Lower bounds from smaller clusters, for a negative biexciton with hole mass 2 and electron masses 2, 2 and 1

Five point charges move in continuous three-dimensional space, with H = Σ pᵢ²/2mᵢ + Σᵢ<ⱼ qᵢqⱼ/rᵢⱼ and ħ = 1. Particles 1 to 5 have charges +1, +1, −1, −1, −1 and masses 2, 2, 2, 2, 1. E is the bottom of the spectrum, at zero total momentum, with identical particles symmetric in space. Labels such as 13 name groups of particles. Bound E by splitting H.

Bounds are rounded outwards (lower ones down, upper ones up). Gaps, and percentages of them, come from the printed numbers.

If H is split into pieces, E is at least the sum of their ground energies. An attraction −g/r with kinetic energy νk²/2, where the momentum k is conjugate to the separation, has the ground energy −g²/(2ν). An isolated pair has ν = 1/mᵢ + 1/mⱼ:
attracting pairs | g | ν | energy alone
13, 14, 23, 24 | 1 | 1 | −0.5
15, 25 | 1 | 1.5 | −1/3

Drop the repulsions (12, 34, 35, 45) and divide each particle's kinetic energy equally among its attractions. Rounded down, the pairs get ν₁₃ = ν₁₄ = ν₂₃ = ν₂₄ = 5/12; ν₁₅ = ν₂₅ = 2/3, so E ≥ −½[4 × 1/(5/12) + 2 × 1/(2/3)] = −6.3000. Better, particle 1 gives 0.5 to 13 and 0.5 to 14; 2 gives 0.5 to 23 and 0.5 to 24; 3 gives 0.5 to 13 and 0.5 to 23; 4 gives 0.5 to 14 and 0.5 to 24; 5 gives 0.5 to 15 and 0.5 to 25. Then ν₁₃ = ν₁₄ = ν₁₅ = ν₂₃ = ν₂₄ = ν₂₅ = 0.5, and E ≥ −½[6 × 1/0.5] = −6.0000.

At zero total momentum p₁ can be eliminated, and any combination Σcₙpₙ with cⱼ − cᵢ = 1 (and c₁ = 0) is conjugate to the separation of i and j. A semidefinite program picks
k₁₃ = 0.545p₂ + p₃ + 0.394p₄ + 0.395p₅, ν₁₃ = 0.679
k₁₄ = 0.545p₂ + 0.394p₃ + p₄ + 0.395p₅, ν₁₄ = 0.679
k₁₅ = 0.333p₂ + 0.241p₃ + 0.241p₄ + p₅, ν₁₅ = 0.869
k₂₃ = −0.545p₂ + 0.455p₃ − 0.151p₄ − 0.15p₅, ν₂₃ = 0.679
k₂₄ = −0.545p₂ − 0.151p₃ + 0.455p₄ − 0.15p₅, ν₂₄ = 0.679
k₂₅ = −0.333p₂ − 0.092p₃ − 0.092p₄ + 0.667p₅, ν₂₅ = 0.869
To three decimals, Σνk² is 0.999p₂² + 0.998p₃² + 0.998p₄² + 1.498p₅² + 0.999p₂·p₃ + 0.999p₂·p₄ + 0.999p₂·p₅ + 0.999p₃·p₄ + 0.998p₃·p₅ + 0.998p₄·p₅, and twice the kinetic energy is p₂² + p₃² + p₄² + 1.5p₅² + p₂·p₃ + p₂·p₄ + p₂·p₅ + p₃·p₄ + p₃·p₅ + p₄·p₅. Unrounded, the latter minus the former is positive semidefinite. So E ≥ −½[4 × 1/0.679 + 2 × 1/0.869] ≥ −4.0963.

A triple can also keep part of a repulsion. Each takes a positive part of the kinetic form, which fixes its three ν (rounded here, with their shares of the isolated values; the rest of each is spent in triples that lack that pair). Its energy is at least inf (hφ)/φ for its Hamiltonian h and any φ > 0 (Barta). Here log φ is a polynomial of 255 terms in compactified distances, and Bernstein expansions verify the infimum. With optimized shares:
134 (and likewise 234): potential −0.41/r₁₃ − 0.41/r₁₄ + 0.5/r₃₄, with ν₁₃ = 0.3616 (36%), ν₁₄ = 0.3616 (36%), ν₃₄ = 0.0009 (0.090%). Its pair 13 alone would have −0.2324, and the triple is above −0.23389.
135 (and likewise 145, 235, 245): potential −0.29/r₁₃ − 0.39/r₁₅ + 0.5/r₃₅, with ν₁₃ = 0.2471 (25%), ν₁₅ = 0.4469 (30%), ν₃₅ = 0.0294 (2.0%). Its pair 13 alone would have −0.1702, and the triple is above −0.17067.
123 (and likewise 124): potential −0.3/r₁₃ − 0.3/r₂₃ + 0.365/r₁₂, with ν₁₃ = 0.2904 (29%), ν₂₃ = 0.2904 (29%), ν₁₂ = 0.0012 (0.12%). Its pair 13 alone would have −0.1550, and the triple is above −0.15603.
125: potential −0.22/r₁₅ − 0.22/r₂₅ + 0.27/r₁₂, with ν₁₅ = 0.3088 (21%), ν₂₅ = 0.3088 (21%), ν₁₂ < 0.0001. Its pair 15 alone would have −0.07837, and the triple is above −0.07914.
So E ≥ −2 × 0.23389 − 4 × 0.17067 − 2 × 0.15603 − 0.07914 ≥ −1.5417.

From above, 300 correlated Gaussians give E ≤ −1.0330, in ball arithmetic. Relative to that energy:
pieces | E ≥ | gap | seconds
pairs, equal shares | −6.3000 | 510% | –
pairs, tuned shares | −6.0000 | 481% | –
pairs, mixed momenta | −4.0963 | 297% | 0.02
triples | −1.5417 | 49% | 95
Thus −1.5417 ≤ E ≤ −1.0330, from the row for triples. Triples close 83% of the gap that pairs leave.

The rest is uncertified. The triples' own trial energies add up to −1.5340, so up to about 1.5% of their gap comes from bounding them, and the rest from the splitting. With the repulsions dropped, the best triples would give about −3.96. In the Gaussian state the repulsion is 0.441 (12), 0.435 (34) and 0.286 (35, 45), or 38% of the pairs' gap of 3.0633. Each triple's mean in that state exceeds its bound. The last column is the loss, relative to |E|, of the best splitting without that triple and its copies.
triple | mean | excess, over all copies | loss without it
134 (×2) | −0.18661 | 0.09456 | 31%
135 (×4) | −0.11395 | 0.22688 | 61%
123 (×2) | −0.12931 | 0.05344 | 33%
125 | 0.05456 | 0.13370 | 3.8%

The relaxations' optimal ⟨1/r⟩, beside the Gaussian state's:
pairs | coupling | pairs' optimum | triples' optimum | Gaussians
12 | +1 | dropped | 0.12 | 0.441
13, 14, 23, 24 | −1 | 1.47 | 0.59 | 0.725
15, 25 | −1 | 1.15 | 0.43 | 0.164
34 | +1 | dropped | 0.042 | 0.435
35, 45 | +1 | dropped | under 0.004 | 0.143